Is there a gap in a qutrit chain with the moves 01 ↔ 20, 02 ↔ 10 and 12 ↔ 22?

Each site of an infinite chain has the states |0⟩, |1⟩, |2⟩, and H = Σhᵢ, where hᵢ acts on 2 consecutive sites as P₁ + P₂ + P₃ + (1/2)P₄, with orthogonal projectors on
P₁: 3|01⟩ − |20⟩
P₂: |02⟩ − 3|10⟩
P₃: |12⟩ − 2|22⟩
P₄: |11⟩
Bound Δ, the infimum of the positive spectrum over all finite defects and domain walls between zero-energy states.

Lower bounds on the levels εₘ are rounded down.

The moves conserve the count N(1) + N(2). Up to period 3, the repeating pattern on which no term acts is 0.

On 3 sites, h₁+h₂ splits the strings on which it acts into connected classes:
001 020 100: [[9,−3,0], [−3,2,−3], [0,−3,9]]/10, eigenvalues 0, 9/10, 11/10
002 010 200: [[1,−3,0], [−3,18,−3], [0,−3,1]]/10, eigenvalues 0, 1/10, 19/10
011 021 101 120 201 220: [[14,0,0,0,−3,0], [0,1,−3,0,0,0], [0,−3,18,−3,0,0], [0,0,−3,3,0,−4], [−3,0,0,0,10,−3], [0,0,0,−4,−3,9]]/10, eigenvalues 0.000397, 0.0882, 0.703, 1.20, …
012 022 102 110 202 210: [[11,−4,0,0,−3,0], [−4,9,−3,0,0,0], [0,−3,10,−3,0,0], [0,0,−3,14,0,0], [−3,0,0,0,2,−3], [0,0,0,0,−3,9]]/10, eigenvalues 0.0000842, 0.484, 0.912, 1.03, …
111: 1
112 122 212 222: [[7,−4,0,0], [−4,10,0,−4], [0,0,2,−4], [0,−4,−4,16]]/10, characteristic polynomial 250x⁴ − 875x³ + 900x² − 275x + 16, eigenvalues 0.0755, 0.395, 1.13, 1.90
121 221: [[1,−2], [−2,4]]/5, eigenvalues 0, 1
211: 1/2

Lower bounds. Let εₘ be the least nonzero level of m consecutive terms with open ends. Terms more than 1 apart commute, so their products are ≥ 0, and ‖h‖ ≤ 1. Squaring the block and adding its translates, as Knabe did, then gives Δ ≥ (mεₘ − 1)/(m − 1), which no length below makes positive. A semidefinite program also looks for a γ for which H² − γH splits into positive m-term pieces and positive distant products, so Δ ≥ γ.
m | largest matrix | εₘ ≥ | in the class of | unknowns in the program | γ | seconds
2 | 6 | 0.00008 | 012 | 4 | fails (≈ −0.82) | 0.02
3 | 16 | 0.00008 | 0012 | 61 | fails (≈ −0.14) | 0.04
4 | 40 | 0.00006 | 00012 | 491 | fails (≈ −0.025) | 0.2
5 | 120 | 0.00006 | 000012 | – | not run | 0.05

Upper bounds. H maps a finite defect in such patterns only to other shapes and positions of it, and any positive level among these is at least Δ (z is the Bloch phase per step, tried at ±1). A search of hundreds of defects for low levels gave this example:
- …000 1 000… and …000 2 000… form a closed class, which travels in steps of 2. On it 10H = [[18,−3−3z⁻¹], [−3−3z,2]]. Its rank is 1 at z = 1, with null vector (1, 3), but 2 at z = −1. So a band rises continuously from zero, as about 0.18 times the squared change in wave number.

Hence Δ = 0, and no block of any length could give a positive bound.